Ten strictly correlated electrons in a Gaussian cloud with a dome-shaped core

In continuous three-dimensional space, ten electrons have a density ρ that is the sum of a part ∝ (1 − r²/4) for r < 2, holding 1, and a part ∝ exp(−r²/4), holding 9. Pairs at distance d repel with w = 1/d. V is the least mean repulsion of any plan, a joint distribution of the 10 positions with density ρ.

Bounds on V and on integrals are rounded outwards (lower ones down, upper ones up), and percentages come from the printed numbers unless stated otherwise. The tangent's constant term is rounded down.

For a closed-form bound, project each position stereographically to a unit vector X in four dimensions, with r = 1.9 on the equator. Then 1/d = cc′/|X − X′| for c² = 3.8/(3.61 + r²). By its tangent in |X − X′|² near 1.5², 1/|X − X′| is at least 0.7037 + 0.2963 X·X′. The pair sums are squares of Σc and ΣcX less self-terms, and a mean square is at least the squared mean. With ∫ρc ≥ 6.987, ∫ρc² ≤ 5.121 and |∫ρcX| ≥ 0.43, this gives V ≥ ½[0.7037(6.987² − 5.121) + 0.2963(0.43² − 5.121)] ≥ 14.6.

Upper bounds. The mean number N(r) within r is 1, 2, … at r = 1.00, 1.31, 1.56, 1.79, 2.04, 2.31, 2.61, 2.96, 3.47. Cut ρ into 2000 thin shells of equal weight, deal them into 200 equally likely configurations, optimize each one's angles and rotate it at random. Placing electrons at N(r) = t, 1 + t, 2 + t, … for 0 < t < 1 gives V ≤ 15.3439, the zigzag t, 2 − t, 2 + t, 4 − t, 4 + t, … gives 15.3062, and annealing the deal gives 15.2987 (7 s).

Lower bounds. Suppose w ≥ g = u(r) + u(r′) + Σ_{l≤L} K_l(r, r′) P_l(cos θ) at all radii and mutual angles θ, where each kernel K_l is positive semidefinite. Summed over all pairs and self-pairs, its term is a sum of squared multipole moments, which average at least those of ρ (zero for l > 0). So V ≥ 9∫ρu + ½∬ρρK₀ − ½Σ∫ρK_l(r, r). A semidefinite program finds g in 18 radial splines, and interval arithmetic checks it everywhere, lowering it slightly where needed. Gaps to the best plan are relative to its repulsion:
L | unknowns | V ≥ | gap | time | g at r = r′ = 2
0 | 171 | 11.4879 | 25% | 5 s | 0.250
1 | 342 | 14.6698 | 4.1% | 9 s | 0.351 + 0.145 cos θ
2 | 513 | 15.1643 | 0.88% | 10 s | 0.382 + 0.193 cos θ + 0.060 P₂
3 | 684 | 15.2696 | 0.19% | 12 s | 0.400 + 0.223 cos θ + 0.096 P₂ + 0.026 P₃
4 | 855 | no gain | 0.19% | 13 s | 0.400 + 0.223 cos θ + 0.095 P₂ + 0.026 P₃
Terms of g under 0.0005 in size are left out.

So 15.2696 ≤ V ≤ 15.2987. What follows is uncertified. In the best plan, multipole fluctuations account for 16% of the unrounded gap (l = 1), 15% (l = 2) and 7% (l = 3). The rest is any other l, w − g on the plan's pairs, and discretization.

The bound's derivative approximates the Kantorovich potential v = δV/δρ; a trap −v would balance the repulsion. The last three columns are averages over the best plan, for an electron at r and for the count within r:
r | N(r) | ρ | v − v(4.4) | r² × outward force | distance to nearest neighbour | count's variance
0.57 | 0.20 | 0.25 | 2.62 | 0.18 | 1.8 | 0.16
0.83 | 0.60 | 0.23 | 2.46 | 0.49 | 1.8 | 0.24
1.2 | 1.61 | 0.19 | 2.18 | 1.25 | 1.8 | 0.67
1.5 | 2.76 | 0.15 | 1.92 | 2.06 | 1.8 | 0.61
1.7 | 3.61 | 0.12 | 1.74 | 2.63 | 1.9 | 1.04
1.9 | 4.46 | 0.089 | 1.56 | 3.19 | 2.0 | 0.52
2.2 | 5.59 | 0.060 | 1.30 | 4.02 | 2.1 | 0.86
2.4 | 6.31 | 0.048 | 1.14 | 4.51 | 2.3 | 1.27
2.8 | 7.57 | 0.028 | 0.841 | 5.36 | 2.5 | 0.89
3.1 | 8.32 | 0.018 | 0.643 | 5.89 | 2.6 | 0.77
3.8 | 9.41 | 0.0055 | 0.259 | 6.85 | 3.3 | 0.24
4.4 | 9.81 | 0.0016 | 0 | 7.46 | 3.7 | 0.16

How closely the rounded series for g follow w at r = r′ = 2:
θ | w | L = 1 | L = 2 | L = 4
15° | 1.915 | 0.491 | 0.622 | 0.722
30° | 0.966 | 0.477 | 0.587 | 0.661
45° | 0.653 | 0.454 | 0.533 | 0.577
60° | 0.500 | 0.424 | 0.471 | 0.488
75° | 0.411 | 0.389 | 0.408 | 0.411
90° | 0.354 | 0.351 | 0.352 | 0.353
105° | 0.315 | 0.313 | 0.308 | 0.313
120° | 0.289 | 0.279 | 0.278 | 0.288
150° | 0.259 | 0.225 | 0.252 | 0.258
180° | 0.250 | 0.206 | 0.249 | 0.246

Each program's dual is a relaxed pair distribution. In any plan 10 + 2⟨Σ_{i<j} P_l(cos θ)⟩ is a mean square, but these distributions need to keep it nonnegative only for l ≤ L:
l | L = 1 | L = 2 | L = 4 | plan
1 | 0.3 | 0.04 | 0.02 | 0.1
2 | −31 | 1.6 | 1.4 | 1.0
3 | 23 | −18 | 1.2 | 0.1
4 | 35 | 43 | 6 | 3
5 | −5 | −0.4 | 29 | 25
6 | −5 | 22 | 5 | 16

Some of the plan's configurations, as radii and angles from the outermost, with their repulsion before rounding:
4.7 at 0°, 2.7 at 128°, 2.4 at 112°, 2.3 at 127°, 2.3 at 126°, 1.9 at 69°, 1.7 at 59°, 1.6 at 63°, 1.5 at 52°, 0.45 at 176°: repulsion 15.3
4.1 at 0°, 2.7 at 123°, 2.6 at 122°, 2.6 at 119°, 2.6 at 122°, 1.7 at 66°, 1.6 at 63°, 1.4 at 61°, 1.4 at 59°, 0.65 at 179°: repulsion 15.4
3.9 at 0°, 3.1 at 127°, 3.0 at 124°, 2.5 at 116°, 2.4 at 113°, 1.9 at 74°, 1.5 at 57°, 1.3 at 64°, 1.3 at 60°, 0.78 at 174°: repulsion 15.3
3.9 at 0°, 3.2 at 113°, 3.2 at 110°, 2.2 at 126°, 2.2 at 125°, 2.0 at 68°, 1.8 at 66°, 1.2 at 59°, 1.2 at 57°, 0.88 at 156°: repulsion 15.2
4.0 at 0°, 3.5 at 169°, 2.8 at 78°, 2.5 at 109°, 2.3 at 107°, 2.3 at 67°, 1.2 at 131°, 1.2 at 50°, 1.2 at 46°, 0.96 at 128°: repulsion 15.0